Electrons at fillings 1/5, 2/5 and 4/5 of the n = 3 Landau level, in a square quantum well

Spin-polarized electrons on the infinite plane are confined to the n = 3 Landau level, with ν particles per flux quantum. Lengths are in magnetic lengths ℓ, and energies in e²/ℓ. The heights z and z′ are averaged over the lowest subband of a well of width 6, with density ∝ sin²(πz/6). The pair potential is v(r) = ⟨1/√(r² + (z − z′)²)⟩, with transform v̂(k) = (2π/k)⟨exp(−k|z − z′|)⟩. The level's form factor is F = 1 − (3/2)x + (3/8)x² − (1/48)x³, with x = k². We bound ε, the least interaction energy per particle less the uniform mean field, in this projected model.

Bounds are rounded outwards: lower ones and their terms down, and upper ones (the trial states' energies) up. Gaps and percentages come from the printed numbers.

The guiding centres Rⱼ have a structure factor s = ⟨|Σⱼ exp(ik·Rⱼ)|²⟩/N ≥ 0, averaged over angles and without the mean density's peak. Write x = k² and [f] = ∫s f exp(−x/2) dx. A particle has on average aₘ = 2ν − 2(−1)ᵐ + [Lₘ] ≥ 0 partners of relative angular momentum m, with Laguerre's Lₘ(x). The statistics make aₘ = 0 for even m. Pairs of holes can't be negative in number either, so aₘ ≥ 8 − 4/ν for odd m. With U = (1 − (3/2)x + (3/8)x² − (1/48)x³)² v̂/(4π), ε = ε₀ + [U]/2, where ε₀ = −½∫U exp(−x/2) dx = −0.192361, rounded down. Since s ≥ 0, any W ≤ U has [W] ≤ [U]. A certificate is a W whose moment the constraints bound from below. Interval arithmetic proves each inequality for all x > 0.

Those are the pair constraints. For three-fermion operators O, ⟨O†O + OO†⟩ ≥ 0 gives matrix conditions on the same unknowns. T2 is for a pair with odd m and a hole with angular momentum j about it, up to some m + j. Its diagonal is aₘ/4 + [ψ] ≥ 1, where ψ = 2(i!/(i + l)!) xˡ Lᵢ⁽ˡ⁾(x)² exp(−x/2), i = min(m, j) and l = |m − j|. T1 is for three particles, up to some total angular momentum, and starts with 3a₁ + a₃ ≥ 16 − 16/(3ν).

ν = 1/5.
W = 0.0134L₀ + 0.0043L₂ + 0.0025L₃ + 0.0059L₄ + 0.0052L₅ + 0.0077L₆ + 0.0028L₇ = 0.0418 − 0.1315x + 0.2735x²/2 − 0.3301x³/6 + 0.2454x⁴/24 − 0.1102x⁵/120 + 0.0273x⁶/720 − 0.0028x⁷/5040 ≤ U

x | 0.5 | 0.8 | 2 | 4.1 | 7 | 9.9 | 15
U | 0.04062 | 0.00021 | 0.04845 | 0.00450 | 0.1019 | 0.1765 | 0.9009
W | 0.00397 | −0.00015 | 0.02224 | 0.00430 | 0.07046 | 0.1682 | 0.4107

So [W] = 0.0416 − 0.0836ν + 0.0025a₃ + 0.0052a₅ + 0.0028a₇, and ε ≥ −0.19237 + 0.01244 = −0.17993.

ν = 2/5. Use T2 for m = 5 and j = 4, with ψ = (2/5)x(5 − 10x + 5x² − (5/6)x³ + (1/24)x⁴)² exp(−x/2). The optimum with pair constraints alone violates it, with a₅/4 + [ψ] = 0.738.
W = 0.00618L₀ + 0.0038L₂ + 0.00232L₄ + 0.00185L₅ + 0.00517L₆ + 0.00105L₇ + 0.00228ψ = 0.02037 − 0.0645x + 0.13582x²/2 − 0.16793x³/6 + 0.12587x⁴/24 − 0.05492x⁵/120 + 0.01252x⁶/720 − 0.00105x⁷/5040 + 0.00228ψ ≤ U

x | 0.5 | 0.8 | 2 | 4.6 | 7 | 10.4 | 15
U | 0.04062 | 0.00021 | 0.04845 | 3×10⁻⁶ | 0.1019 | 0.1484 | 0.9009
W | 0.00238 | −0.00007 | 0.01013 | −0.00004 | 0.07738 | 0.1481 | 0.8930

So [W] = 0.03142 − 0.04074ν + 0.00128a₅ + 0.00105a₇ + 0.00228(a₅/4 + [ψ] − 1), and ε ≥ −0.19237 + 0.00756 = −0.18481.

ν = 4/5. Use the first certificate again.

So [W] = 0.00622 + 0.0025(a₃ − 3) + 0.0052(a₅ − 3) + 0.0028(a₇ − 3), and ε ≥ −0.192361 + 0.003110 = −0.189251.

Upper bounds come from Hartree–Fock states. Uniform occupation gives νε₀, and each density wave adds its direct energy less its exchange.

State | ν = 1/5 | ν = 2/5 | ν = 4/5
uniform occupation | −0.0384 | −0.0769 | −0.15388
stripes | −0.1531 (period 7.2) | −0.1699 (period 7.1) | −0.18256 (period 7.2)
triangular Wigner crystal | −0.1567 | −0.1637 | −0.18344 (of holes)
triangular crystal of 2-particle bubbles | −0.1654 | −0.1642 | −0.18563 (of holes)
triangular crystal of 3-particle bubbles | −0.1490 | −0.1713 | −0.18152 (of holes)
triangular crystal of 4-particle bubbles | −0.1191 | −0.1721 | −0.17406 (of holes)
triangular crystal of 5-particle bubbles | – | −0.1672 | –

Optimized lower bounds follow, first from the pair constraints up to a given m, and last with one group of them left out.

Constraints | ν = 1/5 | ν = 2/5 | ν = 4/5 | Time
s ≥ 0 alone | −0.1924 | −0.1924 | −0.19237 | –
m ≤ 1 | −0.1924 | −0.1924 | −0.19237 | 0.05 s
m ≤ 3 | −0.1924 | −0.1924 | −0.19237 | 0.05 s
m ≤ 5 | −0.1924 | −0.1924 | −0.19237 | 0.06 s
m ≤ 7 | −0.1795 | −0.1851 | −0.18914 | 0.1 s
m ≤ 11 | −0.1755 | −0.1848 | −0.18814 | 0.1 s
m ≤ 15 | −0.1755 | −0.1848 | −0.18814 | 0.2 s
m ≤ 19 | −0.1754 | −0.1848 | −0.18812 | 0.2 s
pairs and T1 to 15 | −0.1754 | −0.1833 | −0.18812 | 0.6 s
pairs and T2 to 4 | −0.1754 | −0.1848 | −0.18812 | 0.3 s
pairs and T2 to 10 | −0.1754 | −0.1818 | −0.18811 | 0.9 s
pairs and T1 to 15 and T2 to 16 | −0.1749 | −0.1810 | −0.18799 | 1.7 s
m ≤ 19 without the statistics' zeros | −0.1755 | −0.1849 | −0.18813 | –
m ≤ 19 without aₘ ≥ 0 | −0.1838 | −0.1859 | −0.18812 | –
m ≤ 19 without hole pairs | – | – | −0.19021 | –

With gaps relative to the best trial state's gain over uniform occupation:
At ν = 1/5, −0.1749 ≤ ε ≤ −0.1654 (7.5%); T1 and T2 close 5.0% of the gap that pairs leave.
At ν = 2/5, −0.1810 ≤ ε ≤ −0.1721 (9.3%); T1 and T2 close 30% of the gap that pairs leave.
At ν = 4/5, −0.18799 ≤ ε ≤ −0.18563 (7.4%); T1 and T2 close 5.2% of the gap that pairs leave.

The first amplitudes at the relaxations' optima are uncertified, and 0 means under 0.0005.

m | 1 | 3 | 5 | 7
pseudopotential Vₘ | 0.280 | 0.248 | 0.224 | 0.198
ν = 1/5: aₘ with pair constraints | 0.75 | 0 | 0 | 0
with T1 and T2 | 0.71 | 0 | 0 | 0
in the best trial state | 1.00 | 0.004 | 0.04 | 0.20
ν = 2/5: aₘ with pair constraints | 1.99 | 0.96 | 0 | 0
with T1 and T2 | 1.82 | 0.90 | 0.57 | 0.49
in the best trial state | 1.82 | 1.04 | 0.90 | 1.04
ν = 4/5: aₘ with pair constraints | 3.19 | 3.00 | 3.00 | 3.00
with T1 and T2 | 3.18 | 3.00 | 3.00 | 3.00
in the best trial state | 3.25 | 3.00 | 3.01 | 3.05